Bazley's bounds for two electrons on a 3-sphere, with screened Coulomb repulsion

Two electrons on the surface of a 3-sphere in ℝ⁴ have H = −½(∇₁² + ∇₂²) + V, with V = 30/(r + r³) along the chord r, for unit radius. E is the second level of symmetry ¹D°, whose states are functions of r times (x₁y₂ − x₂y₁)(z₁ − z₂) + (x₁z₂ − x₂z₁)(y₁ − y₂).

Bounds are rounded outwards (lower ones down, upper ones up). Gaps come from the printed numbers.

Write the state as f(r) times the free state with orbital momenta 1 and 2. On f, H = 11/2 + K + V, and means ⟨…⟩ have the weight r⁶(4 − r²)^(3/2) on [0, 2]. Here Krᵏ = ¼k(k + 10) rᵏ − k(k + 5) rᵏ⁻², so Kr² = −14 + 6r² and Kr⁴ = −36r² + 14r⁴. ⟨Krᵏ⟩ = 0 and ⟨r⟩ = μ = (16384/3465)/π ≈ 1.505105 give ⟨r²⟩ = 7/3, ⟨r³⟩ = (32/13)μ, ⟨r⁴⟩ = 6, ⟨r⁵⟩ = (256/39)μ, ⟨r⁶⟩ = 33/2, ⟨r⁷⟩ = (4096/221)μ, ⟨r⁸⟩ = 143/3, ⟨r⁹⟩ = (229376/4199)μ and ⟨r¹¹⟩ = (2097152/12597)μ.

K has eigenfunctions f₀ = 1, f₁ = 1 − (3/7)r² and f₂ = 1 − r² + (2/9)r⁴, at 0, 6 and 14, and ⟨f₁²⟩ = ⟨1 − (6/7)r² + (9/49)r⁴⟩ = 1 − 2 + 54/49 = 5/49 and ⟨f₂²⟩ = ⟨1 − 2r² + (13/9)r⁴ − (4/9)r⁶ + (4/81)r⁸⟩ = 1 − 14/3 + 26/3 − 22/3 + 572/243 = 5/243. If P projects on the first n, Schwarz's inequality gives Bazley's V ≥ P(PV⁻¹P)⁻¹P. K plus this smaller operator is an n × n matrix with all other levels untouched, so its levels are lower bounds. V⁻¹ = (r + r³)/30 needs
⟨f₀|r + r³|f₀⟩ = ⟨r + r³⟩ = μ + (32/13)μ = (45/13)μ
⟨f₀|r + r³|f₁⟩ = ⟨r + (4/7)r³ − (3/7)r⁵⟩ = μ + (128/91)μ − (256/91)μ = −(37/91)μ
⟨f₁|r + r³|f₁⟩ = ⟨r + (1/7)r³ − (33/49)r⁵ + (9/49)r⁷⟩ = μ + (32/91)μ − (2816/637)μ + (36864/10829)μ = (3629/10829)μ
⟨f₀|r + r³|f₂⟩ = ⟨r − (7/9)r⁵ + (2/9)r⁷⟩ = μ − (1792/351)μ + (8192/1989)μ = (79/5967)μ
⟨f₁|r + r³|f₂⟩ = ⟨r − (3/7)r³ − (7/9)r⁵ + (5/9)r⁷ − (2/21)r⁹⟩ = μ − (96/91)μ − (1792/351)μ + (20480/1989)μ − (65536/12597)μ = −(52565/793611)μ
⟨f₂|r + r³|f₂⟩ = ⟨r − r³ − (5/9)r⁵ + r⁷ − (32/81)r⁹ + (4/81)r¹¹⟩ = (67493/1020357)μ.
Normalized, V⁻¹ ≈ [[0.1737, −0.06386, 0.004631], [−0.06386, 0.1648, −0.07252], [0.004631, −0.07252, 0.1613]], which is inverted before rounding.
For n = 2, inverting and adding K gives [[6.715, 2.603], [2.603, 13.078]], with second eigenvalue 9.8965 + √(3.1815² + 2.603²) ≈ 14.007. Merging all its eigenvalues, 5.786 and 14.007, with the untouched 14, 24, … leaves E − 11/2 ≥ 14.000.
For n = 3, inverting and adding K gives [[6.9130, 3.2314, 1.2545], [3.2314, 15.0772, 3.9888], [1.2545, 3.9888, 21.9579]], with second eigenvalue 14.005 < 24, so E − 11/2 ≥ 14.005.

Rayleigh–Ritz in the same functions gives upper bounds. Here are the bounds on E − 11/2, with gaps relative to V's shift of this level, about 8.01.
n | lower | upper | gap
2 | 14.000 | 17.052 | 38%
3 | 14.005 | 14.021 | 0.20%
4 | 14.0113 | 14.0132 | 0.024%
8 | 14.01245791 | 14.01245861 | 8.7×10⁻⁶%
16 | 14.012458292 | 14.012458364 | 9.0×10⁻⁷%
32 | 14.0124583480 | 14.0124583496 | 2.0×10⁻⁸%
Even functions miss the cusp f′(0)/f(0) = 5. Altogether 19.5124583480 ≤ E ≤ 19.5124583496.